Relaxation rate of a facilitated spin chain

In equilibrium the sites of an infinite chain independently hold 0 or 1, with probabilities 2/3 and 1/3. Site i is redrawn at rate 1 if at least one of the sets {i − 1, i + 1}, {i − 1, i + 2}, {i + 1, i + 3} and {i + 2, i + 3} holds only 1's, and is frozen otherwise. Bound the generator's gap Δ.

All bounds are rounded outwards (lower ones down, upper ones up).

Minus the generator is H = Σhᵢ, where hᵢ = g(1 − average over site i), and the rate g depends on the context, which is written with a dot for that site. A site with 111 on its right is always mobile, so that string can spread to free any site, and only constants are invariant.

On 2 free sites (in parentheses) between fixed ones, the nonzero blocks of H are
0(00,01,10,11)011 (and 4 more with this spectrum): [[1,−1,0,0], [−2,3,0,−1], [0,0,1,−1], [0,−2,−2,4]]/3, characteristic polynomial x(x − 1)(3x² − 6x + 1), eigenvalues 0, (3 − √6)/3, 1, (3 + √6)/3
0(00,01)101 (and 4 more with this spectrum): [[1,−1], [−2,2]]/3, eigenvalues 0, 1
0(00,01,10,11)111 (and 2 more with this spectrum): [[2,−1,−1,0], [−2,3,0,−1], [−2,0,3,−1], [0,−2,−2,4]]/3, eigenvalues 0, 1 (×2), 2
0(01,10,11)010 (and 1 more with this spectrum): [[1,0,−1], [0,1,−1], [−2,−2,4]]/3, eigenvalues 0, 1/3, 5/3

On 3 free sites, the slowest blocks of H are
0(000,001,010,011,100,101,110,111)101 (and 1 more with this spectrum): [[1,−1,0,0,0,0,0,0], [−2,3,0,0,0,−1,0,0], [0,0,2,−1,0,0,−1,0], [0,0,−2,3,0,0,0,−1], [0,0,0,0,2,−1,−1,0], [0,−2,0,0,−2,5,0,−1], [0,0,−2,0,−2,0,5,−1], [0,0,0,−2,0,−2,−2,6]]/3, characteristic polynomial x(x − 1)(81x⁶ − 648x⁵ + 1962x⁴ − 2796x³ + 1869x² − 492x + 32), eigenvalues 0, 0.0944, 0.409, 1, 1.18, …
0(001,010,011,100,101,110,111)100 (and 1 more with this spectrum): [[1,0,0,0,−1,0,0], [0,2,−1,0,0,−1,0], [0,−2,3,0,0,0,−1], [0,0,0,1,0,−1,0], [−2,0,0,0,3,0,−1], [0,−2,0,−2,0,5,−1], [0,0,−2,0,−2,−2,6]]/3, characteristic polynomial x(x − 1)(9x² − 12x + 1)(27x³ − 126x² + 159x − 38), eigenvalues 0, (2 − √3)/3, 0.310, 1, (2 + √3)/3, …

Upper bounds. A test function Σₓe^(ikx)uₓ gives Δ ≤ f/S, its Dirichlet form over its variance, per site. Below, [w] is 1 where the string w occurs and 0 elsewhere. For u = [000000] at k = 0, f sums probability × rate × |change|² over one direction of each move that contributes: 00000(1→0)011 64/19683 × 2/3 × 4; 00000(1→0)101 64/19683 × 2/3 × 1; 00000(1→0)111 32/19683 × 2/3 × 1; 10000(1→0)011 32/19683 × 2/3 × 1. S is the Fourier sum of the covariances at all distances, and both come from unrounded values. The best few distinct bounds from each length of string, with k the best multiple of π/2 or π/3 for each u:
u | mean | covariance at distance 0, 1, … | k | S | f | Δ ≤
[0] | 2/3 | 2/9 | 0 | 2/9 | 50/729 | 25/81
[00] | 4/9 | 20/81, 8/81 | 0 | 4/9 | 56/729 | 14/81
[01] | 2/9 | 14/81, −4/81 | π | 22/81 | 74/729 | 37/99
[000] | 8/27 | 152/729, 80/729, 32/729 | 0 | 376/729 | 32/729 | 4/47
[100] | 4/27 | 92/729, −16/729, −16/729 | π/2 | 124/729 | 56/2187 | 14/93
[0000] | 16/81 | 1040/6561, 608/6561, 320/6561, 128/6561 | 0 | 3152/6561 | 64/2187 | 12/197
[00000] | 32/243 | 0.114, 0.0704, 0.0412, 0.0217, … | 0 | 7840/19683 | 128/6561 | 12/245
[000000] | 64/729 | 0.0801, 0.0508, 0.0313, 0.0183, … | 0 | 0.308 | 256/19683 | 0.0423
Optimizing u on 2, 3, 7, 9 sites (2, 4, 64, 256 parameters, 0.2 s) gives Δ ≤ 0.172, 0.0783, 0.0254, 0.0185 at k = 0.

Lower bounds. Let εₘ be the least nonzero level of m consecutive terms with the worst fixed boundary. Terms more than 3 apart commute, so their products are ≥ 0, and ‖h‖ ≤ 1. Squaring the block and adding its translates, as Knabe did, then gives Δ ≥ (mεₘ − 3²)/(m − 3), which no length below makes positive. More flexibly, a semidefinite program makes Σᵢⱼhᵢhⱼ/(m − |i − j|) − γΣhᵢ/m + Y⊗1 − 1⊗Y ≥ 0 on the block, where Y acts on the excited states of m − 1 terms, within each class of strings that they connect. Over all translates Y cancels and only distant products are missing, so H² ≥ γH and Δ ≥ γ.
m | largest matrix | εₘ ≥ | that boundary | unknowns in Y | γ | seconds
4 | 16 | 0.0311 | 0…011 | 287 | fails (≈ −0.70) | 0.08
5 | 32 | 0.0268 | 0…011 | 1375 | fails (≈ −0.32) | 0.9
6 | 64 | 0.0173 | 0…011 | – | not run | 0.04
7 | 128 | 0.0178 | 0…011 | – | not run | 0.1
8 | 256 | 0.0155 | 0…011 | – | not run | 0.4

So Δ ≤ 0.0185, and none of these lower bounds is positive.